Frustrating spins 1/2 on an 11-site fragment of the face-centred cubic lattice

All 11 sites have spin s = 1/2. H = Σ J Sᵢ·Sⱼ over 19 bonds:
J = 4 on 2–4, 3–4, 4–7, 4–8, 8–11, 9–11, 10–11
J = 1 on 1–4, 4–5, 4–6, 7–11
J = x on 1–2, 1–3, 2–7, 3–7, 5–8, 6–8, 7–9, 7–10
As x rises from 0, bound the first point x* at which the ground state's total spin changes.

Bounds are rounded outwards (lower ones down, upper ones up), and the intercepts and slopes of the states' lines are rounded up. Percentages come from the printed bounds.

Write H = A + xB. For x ≤ 0, Lieb–Mattis applies to the sublattices {1,2,3,5…10} and {4,11}, of spins 9×1/2 = 9/2 and 2×1/2 = 1, so S = 7/2. Let E be the lowest energy with S = 7/2, and F that of the other 5 sectors. Certified diagonalization (<0.1 s) gives, at x = 0:
S | multiplets | energy ≥ | slope ⟨B⟩ ≤
1/2 | 132 | −10.366 | −0.340
3/2 | 165 | −10.805 | 0.421
5/2 | 110 | −11.184 | 1.048
7/2 | 44 | −11.553 | 1.829
9/2 | 10 | −3.503 | 1.893
11/2 | 1 | 7.999 | 2.001

Split B into solvable pieces, with S(…) summing spins:
  S₇·S(2,3,9,10) ≥ −(1/2)×(2 + 1) = −1.5
  S₁·S(2,3) ≥ −(1/2)×(1 + 1) = −1
  S₈·S(5,6) ≥ −(1/2)×(1 + 1) = −1
So B ≥ −1.5 − 1 − 1 = −3.5. By Weyl, F ≥ −11.184 − 3.5x while E's state at x = 0 gives E ≤ −11.552 + 1.829x, so x* ≥ 0.368/5.329 ≥ 0.0690.

E and F are concave, so they lie above their chords and below their states' lines ⟨A⟩ + x⟨B⟩. The spin holds while one of E's lines is under F's chords, and has changed once one of F's lines is under E's chords. A coarse scan first finds the spin changed at x = 0.5, so start there.
x = 0.5: E ≥ −10.645 with line −11.546 + 1.805x, and F ≥ −10.839 (S = 5/2) with line −11.056 + 0.437x.
  −11.546 + 1.805x minus F's chord is −0.362 at 0 and 0.1955 at 0.5, so x* ≥ 0.5×0.362/0.5575 ≥ 0.324.
  −11.056 + 0.437x minus E's chord is 0.497 at 0 and −0.1925 at 0.5, so x* ≤ 0.5×0.497/0.6895 ≤ 0.361.
x = 0.35: E ≥ −10.916 with line −11.549 + 1.813x, and F ≥ −10.913 (S = 5/2) with line −11.106 + 0.555x.
  [0, 0.35] is safe: at worst, at 0.35, −10.914 < −10.913.
  −11.549 + 1.813x minus F's chord is −0.00145 at 0.35 and 0.1965 at 0.5, so x* ≥ 0.35 + 0.15×0.00145/0.19795 ≥ 0.3510.
  −11.106 + 0.555x minus E's chord is 0.00425 at 0.35 and −0.1835 at 0.5, so x* ≤ 0.35 + 0.15×0.00425/0.18775 ≤ 0.3534.
x = 0.355: E ≥ −10.9063 with line −11.5494 + 1.8118x, and F ≥ −10.9098 (S = 5/2) with line −11.1049 + 0.5498x.
  −11.5494 + 1.8118x minus F's chord is −0.00227 at 0.35 and 0.003589 at 0.355, so x* ≥ 0.35 + 0.005×0.00227/0.005859 ≥ 0.3519.
  −11.1049 + 0.5498x minus E's chord is 0.00353 at 0.35 and −0.003421 at 0.355, so x* ≤ 0.35 + 0.005×0.00353/0.006951 ≤ 0.3526.

So 0.3519 ≤ x* ≤ 0.3526. The width is 0.20% of the lower end, and Weyl's bound reached 20% of that end. To first order in x, S = 5/2 would cross at (−11.184 + 11.553)/(1.829 − 1.048) ≈ 0.472. Classical spins start to cant near 0.437. Further diagonalization finds a ground state with S = 5/2 at x = 0.354 and 0.5; S = 1/2 at x = 1, 1.5, 2, 3, 5 and 10.